Contact forces on a line: energy bounds for ABC with masses 1 : 6 : 1

Particles on a continuous line, at zero total momentum, have H = Σpᵢ²/2mᵢ − Σgᵢⱼ δ(xᵢ − xⱼ), with ħ = 1, masses m_A = 1, m_B = 6 and m_C = 1, and couplings g_AC = 1, g_BC = 1 and g_AB = 1, 2 or 5. Bound the bottom E of the spectrum of ABC, and test its stability.

Bounds given as decimals are rounded outwards (lower ones down, upper ones up), and decimal values of ε down. Percentages come from the printed numbers.

Pairs. If the kinetic energy is shared out as Σaᵢⱼpᵢⱼ², with pᵢⱼ conjugate to xᵢ − xⱼ, each attractive pair contributes at least −g²/4a. With μ the reduced mass, the naive a = 1/(4μ) drops the pairs' overall motion, and Hall and Post's a = (mᵢ + mⱼ)/(2μΣm) does not. Their optimized version also mixes spectators' momenta into each pᵢⱼ (particles are numbered alphabetically). Percentages are gaps to the best upper bound, relative to its size.
For g_AB = 1, the attractive pairs AB, AC and BC get a = (7/24, 1/2, 7/24) and E ≥ −6/7 − 1/2 − 6/7 = −31/14 (50%), or a = (49/96, 1/4, 49/96) and E ≥ −24/49 − 1 − 24/49 = −97/49 (34%). With p₁₂ = (p₁ − p₂)/2 − (1/4)p₃, p₁₃ = (p₁ − p₃)/2 and p₂₃ = (p₂ − p₃)/2 + (1/4)p₁, the shares can be a = (0.4266, 0.5200, 0.4266), rounded down, and E ≥ −1.653 (12%).
For g_AB = 2, the attractive pairs AB, AC and BC get a = (7/24, 1/2, 7/24) and E ≥ −24/7 − 1/2 − 6/7 = −67/14 (63%), or a = (49/96, 1/4, 49/96) and E ≥ −96/49 − 1 − 24/49 = −169/49 (18%). With p₁₂ = (p₁ − p₂)/2 − (5/19)p₃, p₁₃ = (p₁ − p₃)/2 + (8/45)p₂ and p₂₃ = (p₂ − p₃)/2 + (13/35)p₁, the shares can be a = (0.5345, 0.4123, 0.3639), rounded down, and E ≥ −3.165 (8.1%).
For g_AB = 5, the attractive pairs AB, AC and BC get a = (7/24, 1/2, 7/24) and E ≥ −150/7 − 1/2 − 6/7 = −319/14 (88%), or a = (49/96, 1/4, 49/96) and E ≥ −600/49 − 1 − 24/49 = −673/49 (13%). With p₁₂ = (p₁ − p₂)/2 − (7/22)p₃, p₁₃ = (p₁ − p₃)/2 + (11/28)p₂ and p₂₃ = (p₂ − p₃)/2 + (73/154)p₁, the shares can be a = (0.5795, 0.3152, 0.3128), rounded down, and E ≥ −12.38 (1.9%).

Orderings. Cut space into the orderings of the particles, and split each contact's g into shares y and y′ for the two orderings that meet there. In one ordering, give the particles numbers u that step up by y from left to right. Completing the squares |∂ᵢΨ + 2mᵢuᵢΨ|², with Σmu shifted to 0, absorbs those shares and leaves the energy ε = −2[Σmu² − (Σmu)²/Σm], so E ≥ min ε. One choice is y = g/2. Another is Barta's, 2mᵢuᵢ = −∂ᵢ ln ψ for ψ = exp(−Σκᵢⱼ|xᵢ − xⱼ|) with κ = μg, and then ε is ψ's local energy. Mirror images are counted together.
For g_AB = 1, κ = 6/7 (AB), 1/2 (AC) and 6/7 (BC).
ordering | ε for y = g/2 | 2mu from ψ | its ε
ABC | −1 | −19/14, 0, 19/14 | −1.842
ACB | −31/16 | −19/14, −5/14, 12/7 | −1.230
BAC | −31/16 | −12/7, 5/14, 19/14 | −1.230
Halving is limited by ACB, where u = (0, 1/2, 1) and E ≥ −2[25/4 − (13/2)²/8] = −31/16 (31%). Barta's choice is limited by ABC, and gives E ≥ −1.842 (25%).
For g_AB = 2, κ = 12/7 (AB), 1/2 (AC) and 6/7 (BC).
ordering | ε for y = g/2 | 2mu from ψ | its ε
ABC | −39/16 | −31/14, 6/7, 19/14 | −3.434
ACB | −31/16 | −31/14, −5/14, 18/7 | −3.067
BAC | −79/16 | −18/7, 17/14, 19/14 | −2.210
Halving is limited by BAC, where u = (0, 1, 3/2) and E ≥ −2[13/4 − (5/2)²/8] = −79/16 (69%). Barta's choice is limited by ABC, and gives E ≥ −3.434 (17%).
For g_AB = 5, κ = 30/7 (AB), 1/2 (AC) and 6/7 (BC).
ordering | ε for y = g/2 | 2mu from ψ | its ε
ABC | −12 | −67/14, 24/7, 19/14 | −13.36
ACB | −31/16 | −67/14, −5/14, 36/7 | −13.72
BAC | −367/16 | −36/7, 53/14, 19/14 | −10.30
Halving is limited by BAC, where u = (0, 5/2, 3) and E ≥ −2[61/4 − (11/2)²/8] = −367/16 (89%). Barta's choice is limited by ACB, and gives E ≥ −13.72 (13%).

Best shares. Maximizing min ε, with y + y′ ≥ g at each contact, is a convex problem, whose solution is rounded here. The last column compares its multipliers with the orderings' probabilities in the best one-term trial state, each rounded so that they add up to 1. For g_AB = 1:
ordering | y | ε | probability
ABC | 0.609, 0.609 | −1.484 | 0.441 / 0.409
ACB | 0.5, 0.391 | −1.483 | 0.280 / 0.296
BAC | 0.391, 0.5 | −1.483 | 0.279 / 0.295
So E ≥ −1.484, and with six decimals in y, E ≥ −1.4831 (0.43%, 0.06 s).
For g_AB = 2:
ordering | y | ε | probability
ABC | 1.074, 0.589 | −2.942 | 0.456 / 0.435
ACB | 0.878, 0.411 | −2.939 | 0.232 / 0.226
BAC | 0.926, 0.122 | −2.938 | 0.312 / 0.339
So E ≥ −2.942, and with six decimals in y, E ≥ −2.940 (0.41%, 0.01 s).
For g_AB = 5:
ordering | y | ε | probability
ABC | 2.53, 0.47 | −12.19 | 0.476 / 0.470
ACB | 2.13, 0.53 | −12.17 | 0.145 / 0.130
BAC | 2.47, −1.13 | −12.17 | 0.379 / 0.400
So E ≥ −12.19, and with six decimals in y, E ≥ −12.174 (0.21%, 0.02 s).

Upper bounds. The state exp(−Σ c × gap between neighbours) is continuous if each rate c depends only on the two groups that the gap separates, and an ordering then has weight Π1/c, as does its mirror image.
For g_AB = 1, ψ has c = 19/14 (A|BC), 12/7 (B|AC) and 19/14 (C|AB), and the weighted mean of its unrounded ε gives E ≤ −1.466. Rates (1.3, 1.8, 1.3) give −1.4713, and a sum of six such terms gives −1.4767 (0.9 s).
For g_AB = 2, ψ has c = 31/14 (A|BC), 18/7 (B|AC) and 19/14 (C|AB), and the weighted mean of its unrounded ε gives E ≤ −2.911. Rates (2.1, 2.7, 1.4) give −2.921, and a sum of six such terms gives −2.928 (0.5 s).
For g_AB = 5, ψ has c = 67/14 (A|BC), 36/7 (B|AC) and 19/14 (C|AB), and the weighted mean of its unrounded ε gives E ≤ −12.09. Rates (4.6, 5.4, 1.5) give −12.133, and a sum of six such terms gives −12.148 (0.7 s).

Result. The same method bounds the fragments, whose energies are the break-up thresholds. For g_AB = 1, −1.4831 ≤ E ≤ −1.4767. The thresholds obey E(AB) ≥ −3/7, E(BC) ≥ −3/7 and E(AC) ≥ −1/4, so ABC is stable by at least 1.0. For g_AB = 2, −2.940 ≤ E ≤ −2.928. The thresholds obey E(AB) ≥ −12/7, E(BC) ≥ −3/7 and E(AC) ≥ −1/4, so ABC is stable by at least 1.2. For g_AB = 5, −12.174 ≤ E ≤ −12.148. The thresholds obey E(AB) ≥ −75/7, E(BC) ≥ −3/7 and E(AC) ≥ −1/4, so ABC is stable by at least 1.4.